LiH³⁺ at a bond length of 15, lowest δ state: bounding the mean distance from the nucleus of charge 1 from both sides by a moment bootstrap

An electron moves around two fixed nuclei on the z axis: A, of charge 3, at z = −7.5, and B, of charge 1, at z = 7.5. Its distances are a from A and b from B. E is the lowest level with angular momentum 2 about the z axis. In atomic units, without the constant Coulomb energy between A and B,
  H = −∇²/2 + V, with V = −3/a − 1/b.
Take it as known from a trial state that E ≤ −0.565654. The trial state's other means are not bounds, however. The task is to bound the mean distance from the nucleus of charge 1 in the exact state, without a basis set.

Use the prolate spheroidal coordinates λ = (a + b)/15 and μ = (a − b)/15, and let p = λ² − μ², so that λ ≥ 1, −1 ≤ μ ≤ 1 and V = 4μ/(15p) − 8λ/(15p). The lowest state is unique and has no nodes beyond those that its symmetry forces, so it is χ times a function of λ and μ, where χ = (x + iy)². As ∇²χ = 0, ∇²(χf) = χΔf, where Δf = ∇²f + 2∇χ·∇f/χ. Then
  |∇λ|² = 4(λ² − 1)/(225p), |∇μ|² = 4(1 − μ²)/(225p), ∇λ·∇μ = 0, Δλ = 8λ/(75p), Δμ = −8μ/(75p).
The quantity to bound is the mean of O = 15λ/2 − 15μ/2. In the trial state, which comes from a large variational calculation, this mean is about 15.32 (computed).

Let ψ be the lowest state, ⟨X⟩ the mean of X with weight |ψ|², and g = ∇ ln(ψ/χ). For any function f, ⟨f(H − E)⟩ = 0, which after integrating by parts reads
  ⟨f|g|²/2 + f(V − E) − Δf/4⟩ = 0.
For any vector field Y, integrating by parts gives
  ⟨Y·g + div Y/2⟩ = 0,
where div includes the weight |χ|², so that div(h∇v) = ∇h·∇v + hΔv. Here Y and ∇f must stay bounded near the charges, have no jumps, and grow at most like a power, so that no boundary term is left. The bootstrap keeps a few of these identities, forgets that they come from a wave function, and allows any probability distribution of the configuration and of g that satisfies them. The bound is the most extreme mean of any allowed distribution. An identity that this distribution already satisfies can't improve it alone. One that it violates may not either, if other distributions tie with it. To prove a bound, add the identities with multipliers, so that f and Y become sums. Completing the square in g gives
  ⟨f(V − E) − Δf/4 + div Y/2 − |Y|²/(2f)⟩ ≤ 0, provided that f ≥ 0.
As f ≥ 0, this stays true with E raised to −0.565654. Call the function in these brackets U. Then if O + U ≥ C everywhere, ⟨O⟩ ≥ C, and if O − U ≤ C everywhere, ⟨O⟩ ≤ C. “Proved” means that this was verified rigorously for all configurations by Bernstein subdivision. Proved bounds are rounded outwards. Limits are for ε → 0⁺, and a vanishing probability can still add to a mean that is large there. The distributions are rounded, so they meet even the kept identities only to within about 3% of their terms.

Each round scans a list of 27 simple identities for single additions, taking each f with its matching Y. It also looks for groups, by adding all the identities up to some degree and, if they gain, dropping the least useful in turn. It sets aside additions that gain too little, are numerically doubtful, or would bring more than 6 new identities or 14 in all. Of the rest it keeps the one with the largest estimate of ln(old gap/new gap)/(n + 1), even if another has a better bound. Here n is the number of identities added, and the gap is to the trial state's mean of O. Any other additions shown are picked afterwards, and only if their bounds are worse and don't nearly tie. The tests on the distributions also come afterwards, and play no part in the choice.

First the lower bound. Start with (1) and (2):
  (1) f = 1: ⟨|g|²⟩/2 + 4⟨μ/p⟩/15 − 8⟨λ/p⟩/15 − E = 0.
  (2) Y = ∇λ: ⟨∇λ·g⟩ + 4⟨λ/p⟩/75 = 0.
With f = 0.6 and Y = 10∇λ, ⟨O⟩ ≥ 1.2 is proved.

Round 1. Some of the candidate identities:
  (3) Y = μ∇μ: ⟨μ∇μ·g⟩ + 2⟨1/p⟩/225 − 14⟨μ²/p⟩/225 = 0.
  (4) f = λ: ⟨λ|g|²⟩/2 − 2⟨λ/p⟩/75 − 8⟨λ²/p⟩/15 + 4⟨λμ/p⟩/15 − E⟨λ⟩ = 0.
  (5) Y = λ∇λ: ⟨λ∇λ·g⟩ + 14⟨λ²/p⟩/225 − 2⟨1/p⟩/225 = 0.
  (6) f = μ: ⟨μ|g|²⟩/2 + 2⟨μ/p⟩/75 − 8⟨λμ/p⟩/15 + 4⟨μ²/p⟩/15 − E⟨μ⟩ = 0.
  (7) Y = μ∇λ: ⟨μ∇λ·g⟩ + 4⟨λμ/p⟩/75 = 0.
  (8) Y = ∇μ: ⟨∇μ·g⟩ − 4⟨μ/p⟩/75 = 0.
Adding identities to those kept so far would give (computed):
  (3): ⟨O⟩ ≥ 13.4
  (4) and (5): ⟨O⟩ ≥ 3.9
  (6) and (7): ⟨O⟩ ≥ 11.4
  (8): no gain (meaning under about 1% of what is left to gain)
Keep (3). With f = 53 and Y = 430∇λ − 430μ∇μ, ⟨O⟩ ≥ 13.29 is proved.
The allowed distribution with the smallest ⟨O⟩ is about this one (computed), which no wave function has:
  probability 0.76 at λ = 1.136, μ = −0.82 (2.4 from A), with g = −8.11∇λ − 6.65∇μ
  probability 0.24 at λ = 2, μ = 0.8 (9.0 from B), with g = −8.11∇λ + 6.49∇μ

Round 2. Some of the candidate identities, tested on this distribution with E = −0.565654:
  (7) as above.
    Here the left side is 0.0175 − 0.0550 ≈ −0.0375.
  (9) Y = λ∇μ: ⟨λ∇μ·g⟩ − 4⟨λμ/p⟩/75 = 0.
    Here the left side is −0.0482 + 0.0550 ≈ 0.0068.
  (4) as above.
    Here the left side is 0.687 − 0.041 − 0.999 − 0.275 + 0.760 ≈ 0.132.
  (5) as above.
    Here the left side is −0.120 + 0.117 − 0.012 ≈ −0.015.
  (8) as above.
    Here the left side is −0.0447 + 0.0507 ≈ 0.0060.
  (6) as above.
    Here the left side is −0.193 − 0.025 + 0.550 + 0.233 − 0.244 ≈ 0.321.
Adding identities to those kept so far would give (computed):
  (7): ⟨O⟩ ≥ 14.16
  (7) and (9): ⟨O⟩ ≥ 14.46
  (4) and (5): ⟨O⟩ ≥ 13.89
  (8): ⟨O⟩ ≥ 13.55
  (6) and (7): ⟨O⟩ ≥ 14.26
  (9): ⟨O⟩ ≥ 13.46
Keep (7) and (9). With f = 35.3 and Y = (230 − 80μ)∇λ + (80λ − 170μ)∇μ, ⟨O⟩ ≥ 14.45 is proved.
The allowed distribution with the smallest ⟨O⟩ is about this one (computed), which no wave function has:
  probability 0.953 at λ = 1.196, μ = −0.8 (3.0 from A), with g = −8.33∇λ − 6.56∇μ
  probability 0.047 at λ = 1.382, μ = 0.93 (3.4 from B), with g = −4.41∇λ + 1.35∇μ

Round 3. Some of the candidate identities, tested on this distribution with E = −0.565654:
  (4) as above.
    Here the left side is 0.591 − 0.040 − 0.966 − 0.292 + 0.681 ≈ −0.026.
  (5) as above.
    Here the left side is −0.096 + 0.113 − 0.011 ≈ 0.006.
  (10) Y = λμ²∇μ: ⟨λμ²∇μ·g⟩ + 4⟨λμ/p⟩/225 − 16⟨λμ³/p⟩/225 = 0.
    Here the left side is −0.0386 − 0.0195 + 0.0489 ≈ −0.0092.
  (8) as above.
    Here the left side is −0.0505 + 0.0492 ≈ −0.0013.
  (11) f = λμ: ⟨λμ|g|²⟩/2 + 4⟨λμ²/p⟩/15 − 8⟨λ²μ/p⟩/15 − E⟨λμ⟩ = 0.
    Here the left side is −0.456 + 0.260 + 0.693 − 0.482 ≈ 0.015.
  (12) Y = λμ∇λ: ⟨λμ∇λ·g⟩ + 14⟨λ²μ/p⟩/225 − 2⟨μ/p⟩/225 = 0.
    Here the left side is 0.0694 − 0.0809 + 0.0082 ≈ −0.0033.
  (6) as above.
    Here the left side is −0.382 − 0.025 + 0.584 + 0.216 − 0.407 ≈ −0.014.
Adding identities to those kept so far would give (computed):
  (4) and (5): ⟨O⟩ ≥ 14.67
  (10): ⟨O⟩ ≥ 14.80
  (8): ⟨O⟩ ≥ 14.52
  (11) and (12): no gain
  (6): ⟨O⟩ ≥ 14.48
Keep (10). With f = 46.8 and Y = (301 − 100μ)∇λ + (170λ − 190μ − 50λμ²)∇μ, ⟨O⟩ ≥ 14.78 is proved.
The allowed distribution with the smallest ⟨O⟩ is about this one (computed), which no wave function has:
  probability 0.901 at λ = 1.208, μ = −0.75 (3.4 from A), with g = −8.03∇λ − 6.71∇μ
  probability 0.099 at λ = 1.18, μ = −1 (on the axis, 1.4 from A), with g = −8.57∇λ − 7.09∇μ

Round 4. Some of the candidate identities, tested on this distribution with E = −0.565654:
  (4) as above.
    Here the left side is 0.608 − 0.040 − 0.969 − 0.322 + 0.682 ≈ −0.041.
  (5) as above.
    Here the left side is −0.097 + 0.113 − 0.011 ≈ 0.005.
  (8) as above.
    Here the left side is −0.0524 + 0.0536 ≈ 0.0012.
Adding identities to those kept so far would give (computed):
  (4) and (5): ⟨O⟩ ≥ 15.05
  (8): ⟨O⟩ ≥ 14.82
Keep (4) and (5). Leaving one of them out would give, for example (computed):
  (4) alone: no gain
With f = 48.35 + 19.31λ and Y = (265.6 + 200λ − 90μ)∇λ + (300λ − 240μ − 70λμ²)∇μ, ⟨O⟩ ≥ 15.03 is proved.

Now the upper bound. Start with (1) and (2).
No bound is found with these alone, so the search first adds (3) and (4).
With f = 0.3 + 13.3λ and Y = 110∇λ − 170μ∇μ, ⟨O⟩ ≤ 16.57 is proved.
The allowed distribution with the largest ⟨O⟩ is about this one (computed), which no wave function has:
  probability 0.88 at λ = 1.236, μ = −0.84 (3.0 from A), with g = −6.57∇λ − 8.53∇μ
  probability 0.12 at λ = 1.9, μ = −1 (on the axis, 6.8 from A), with g = −4.3∇λ − 6.65∇μ
  probability 0.031ε at λ = 1/ε + 1, μ = 0 (far away, in the midplane), with g = 0

Round 1. Some of the candidate identities, tested on this distribution with E = −0.565654:
  (13) f = μ²: ⟨μ²|g|²⟩/2 − 2⟨1/p⟩/225 + 14⟨μ²/p⟩/225 − 8⟨λμ²/p⟩/15 + 4⟨μ³/p⟩/15 − E⟨μ²⟩ = 0.
    Here the left side is 0.316 − 0.010 + 0.050 − 0.544 − 0.181 + 0.419 ≈ 0.050.
  (14) Y = μ²∇λ: ⟨μ²∇λ·g⟩ + 4⟨λμ²/p⟩/75 = 0.
    Here the left side is −0.0557 + 0.0544 ≈ −0.0013.
  (9) as above.
    Here the left side is −0.0591 + 0.0639 ≈ 0.0048.
  (5) as above.
    Here the left side is −0.099 + 0.112 − 0.010 ≈ 0.003.
Adding identities to those kept so far would give (computed):
  (9): ⟨O⟩ ≤ 16.16
  (5): ⟨O⟩ ≤ 16.54
  (13) and (14): ⟨O⟩ ≤ 15.87
Keep (13) and (14). Leaving one of them out would give, for example (computed):
  (13) alone: ⟨O⟩ ≤ 15.97
  (14) alone: ⟨O⟩ ≤ 16.52
With f = −3.4 + 13.3λ + 24μ² and Y = (134 + 100μ²)∇λ − 270μ∇μ, ⟨O⟩ ≤ 15.89 is proved.
The allowed distribution with the largest ⟨O⟩ is about this one (computed), which no wave function has:
  probability 0.86 at λ = 1.234, μ = −0.77 (3.5 from A), with g = −7.1∇λ − 7.63∇μ
  probability 0.14 at λ = 1.26, μ = −1 (on the axis, 2.0 from A), with g = −6.26∇λ − 7.23∇μ
  probability 0.073ε at λ = 1/ε + 1, μ = 0 (far away, in the midplane), with g = 0

Round 2. Some of the candidate identities, tested on this distribution with E = −0.565654:
  (5) as above.
    Here the left side is −0.095 + 0.111 − 0.010 ≈ 0.006.
  (6) as above.
    Here the left side is −0.366 − 0.025 + 0.629 + 0.210 − 0.454 ≈ −0.006.
  (7) as above.
    Here the left side is 0.0626 − 0.0629 ≈ −0.0003.
  (9) as above.
    Here the left side is −0.0630 + 0.0629 ≈ −0.0001.
  (8) as above.
    Here the left side is −0.0511 + 0.0507 ≈ −0.0004.
Adding identities to those kept so far would give (computed):
  (5): ⟨O⟩ ≤ 15.68
  (6) and (7): ⟨O⟩ ≤ 15.84
  (8): ⟨O⟩ ≤ 15.80
  (5), (6), (7) and (9): ⟨O⟩ ≤ 15.34
Keep (5), (6), (7) and (9). Leaving one of them out would give, for example (computed):
  (6), (7) and (9) alone: ⟨O⟩ ≤ 15.71
  (5), (6) and (7) alone: ⟨O⟩ ≤ 15.65
With f = −2.73 + 63.06λ − 59.6μ + 1.7μ² and Y = (54.74 + 447λ − 420μ + 10μ²)∇λ + (450λ − 443μ)∇μ, ⟨O⟩ ≤ 15.345 is proved.
The allowed distribution with the largest ⟨O⟩ is about this one (computed), which no wave function has:
  probability 0.866 at λ = 1.211, μ = −0.77 (3.3 from A), with g = −7.68∇λ − 7.35∇μ
  probability 0.13 at λ = 1.225, μ = −1 (on the axis, 1.7 from A), with g = −7.6∇λ − 7.32∇μ
  probability 0.004 at λ = 13, μ = −0.3 (95 from A), with g = −7.18∇λ − 7.16∇μ

Round 3. Some of the candidate identities, tested on this distribution with E = −0.565654:
  (15) Y = λμ∇μ: ⟨λμ∇μ·g⟩ + 2⟨λ/p⟩/225 − 14⟨λμ²/p⟩/225 = 0.
    Here the left side is 0.0492 + 0.0135 − 0.0641 ≈ −0.0014.
  (12) as above.
    Here the left side is 0.0824 − 0.0940 + 0.0091 ≈ −0.0025.
  (8) as above.
    Here the left side is −0.0527 + 0.0546 ≈ 0.0019.
  (16) Y = μ³∇μ: ⟨μ³∇μ·g⟩ + 2⟨μ²/p⟩/75 − 2⟨μ⁴/p⟩/25 = 0.
    Here the left side is 0.0241 + 0.0226 − 0.0487 ≈ −0.0020.
Adding identities to those kept so far would give (computed):
  (15): ⟨O⟩ ≤ 15.3435
  (12): ⟨O⟩ ≤ 15.3437
  (8): ⟨O⟩ ≤ 15.3410
  (16): ⟨O⟩ ≤ 15.3317
Keep (16). With f = −3.077 + 62.44λ − 54.2μ + 3.98μ² and Y = (52.13 + 442λ − 375μ + 32μ²)∇λ + (450λ − 400.2μ − 12μ³)∇μ, ⟨O⟩ ≤ 15.3321 is proved.
One more round was tried, but did not end in a better proved bound.

Together, 15.03 ≤ ⟨O⟩ ≤ 15.3321.